The scattering length of the tail 1/r⁴ + 1/r⁶ + 2/r⁸ outside a hard core in the s wave, bounded by its Born series

In the continuum in three dimensions, H = −∇² + g v(r) (ħ = 1, mass ½), with v(r) = 1/r⁴ + 1/r⁶ + 2/r⁸ outside a hard core at r = 1, where the wavefunction vanishes. At zero energy and ℓ = 0 the radial function R approaches 1 − a/r. How tightly do N Born terms confine a at g = −5.8 and g = 40, and what changes with v divided by r²?

Bounds are rounded outwards (lower ones down, upper ones up), as is the limit on the eigenvalues x, but coefficients in formulas go to the nearest. Percentages, except shares of μ, come from the printed numbers.

Expand r R = Σ(−g)ⁿfₙ from the free solution f₀ = r − 1. Later orders are bounded and solve −fₙ₊₁″ = v fₙ with fₙ₊₁(1) = 0. Then a = 1 + m₀g − m₁g² + m₂g³ − …, with mₙ = fₙ₊₁(∞).

v f₀ = 1/r³ − 1/r⁴ + 1/r⁵ − 1/r⁶ + 2/r⁷ − 2/r⁸
f₁ = 27/70 − 1/(2r) + 1/(6r²) − 1/(12r³) + 1/(20r⁴) − 1/(15r⁵) + 1/(21r⁶)
m₀ = 27/70 ≈ 0.3857143
v f₁ = 27/(70r⁴) − 1/(2r⁵) + 58/(105r⁶) − 7/(12r⁷) + 83/(84r⁸) − 23/(20r⁹) + 181/(420r¹⁰) − 7/(30r¹¹) + 31/(210r¹²) − 2/(15r¹³) + 2/(21r¹⁴)
f₂ = 160261/4204200 − 9/(140r²) + 1/(24r³) − 29/(1050r⁴) + 7/(360r⁵) − 83/(3528r⁶) + 23/(1120r⁷) − 181/(30240r⁸) + 7/(2700r⁹) − 31/(23100r¹⁰) + 1/(990r¹¹) − 1/(1638r¹²)
m₁ = 160261/4204200 ≈ 0.03811926
m₂ ≈ 0.005572810, m₃ ≈ 0.0008624470, m₄ ≈ 0.0001351221, m₅ ≈ 0.00002123304, m₆ ≈ 3.339066×10⁻⁶

These are moments of a positive measure μ on the eigenvalues x of the Birman–Schwinger kernel K = √v (−∇²)⁻¹ √v, and a − 1 = ∫ g dμ/(1 + gx). Here Tr K = 37/140 ≈ 0.26429 and Tr K² = 510563/18918900 ≈ 0.026987, which exceeds each x², so 0 < x < 1/6. For g > −6, Jensen's inequality for dμ shows that 1 + (27g/70)/(1 + 0.0988277g) is below a for repulsion and above it for attraction. For x dμ it gives a ≤ 1 + 27g/70 − 0.0381193g²/(1 + 0.146194g). For (1 − 6x)dμ, whose mean is (m₁ − 6m₂)/(m₀ − 6m₁) ≈ 0.0298245, it gives a ≥ 1 + 0.191216g/(1 + 0.0298245g) + 0.194498g/(1 + g/6). With m₀m₂ − m₁² ≈ 0.00069643, m₀m₃ − m₁m₂ ≈ 0.00012023 and m₁m₃ − m₂² ≈ 1.8196×10⁻⁶, the two-point Gauss rule sharpens the first formula to 1 + (27g/70 + 0.0284673g²)/(1 + 0.172632g + 0.00261278g²). Decimals are shown rounded, while these formulas, the Born sums and the bounds use unrounded ones. The tables use such rules for N moments, fixing nodes at the ends of the range as needed (Radau, Lobatto), and gaps are relative to a − 1 as found by direct integration.

At g = −5.8 the sector has no bound state, since 5.8 < 6:
N | Born sum | lower | upper | gap
1 | −1.237 | −66.2 | −1.2 | 414%
2 | −2.519 | −39.8 | −4.2 | 227%
3 | −3.607 | −34.2 | −9.6 | 157%
4 | −4.583 | −30.7 | −13.76 | 108%
5 | −5.470 | −24.1 | −14.609 | 61%
6 | −6.278 | −16.5 | −14.6830 | 12%
7 | −7.015 | −14.80 | −14.68720 | 0.72%
Direct integration (uncertified) gives −14.68738, so the four-term sum misses by 64% and the Gauss rule by 5.9%.

At g = 40 the series diverges, its radius being below m₀/m₁ ≈ 10.12:
N | Born sum | lower | upper | gap
1 | 16.43 | 3.01 | 16.5 | 251%
2 | −44.56 | 4.11 | 8.48 | 81%
3 | 312.1 | 5.50 | 7.53 | 38%
4 | −1896 | 6.04 | 7.00 | 18%
5 | 11940 | 6.12 | 6.451 | 6.2%
6 | −75030 | 6.349 | 6.433 | 1.6%
7 | 472000 | 6.352 | 6.3696 | 0.33%
Direct integration (uncertified) gives 6.3665, so the upper bound has 66% of the slack at N = 4.

With v divided by r²:
v f₀ = 1/r⁵ − 1/r⁶ + 1/r⁷ − 1/r⁸ + 2/r⁹ − 2/r¹⁰
f₁ = 16/315 − 1/(12r³) + 1/(20r⁴) − 1/(30r⁵) + 1/(42r⁶) − 1/(28r⁷) + 1/(36r⁸)
m₀ = 16/315 ≈ 0.05079365
v f₁ = 16/(315r⁶) + 16/(315r⁸) − 1/(12r⁹) + 191/(1260r¹⁰) − 7/(60r¹¹) + 31/(420r¹²) − 33/(140r¹³) + 191/(1260r¹⁴) − 43/(420r¹⁵) + 19/(252r¹⁶) − 1/(14r¹⁷) + 1/(18r¹⁸)
f₂ = 2537753/964863900 − 4/(1575r⁴) − 8/(6615r⁶) + 1/(672r⁷) − 191/(90720r⁸) + 7/(5400r⁹) − 31/(46200r¹⁰) + 1/(560r¹¹) − 191/(196560r¹²) + 43/(76440r¹³) − 19/(52920r¹⁴) + 1/(3360r¹⁵) − 1/(4896r¹⁶)
m₁ = 2537753/964863900 ≈ 0.002630167
m₂ ≈ 0.0001652628, m₃ ≈ 0.00001068506
Now Tr K = 32/315 ≈ 0.10159 and Tr K² = 4360327/964863900 ≈ 0.0045191, so 0 < x < 1/14.8. For g > −14.8, 1 + 0.0154083g/(1 + 0.0155283g) + 0.0353854g/(1 + 5g/74) ≤ a ≤ 1 + 16g/315 − 0.00263017g²/(1 + 0.0628336g). At g = −5.8 that is 0.56428 ≤ a ≤ 0.56619, around the integrated 0.565256, a gap of 0.44% instead of 157%. The Gauss rule 1 + (16g/315 + 0.00108734g²)/(1 + 0.0731883g + 0.000536182g²) gives a ≤ 0.565282. Numerically, the largest x is 1/15.36 instead of 1/6.357, and its share of μ 76% instead of 57%.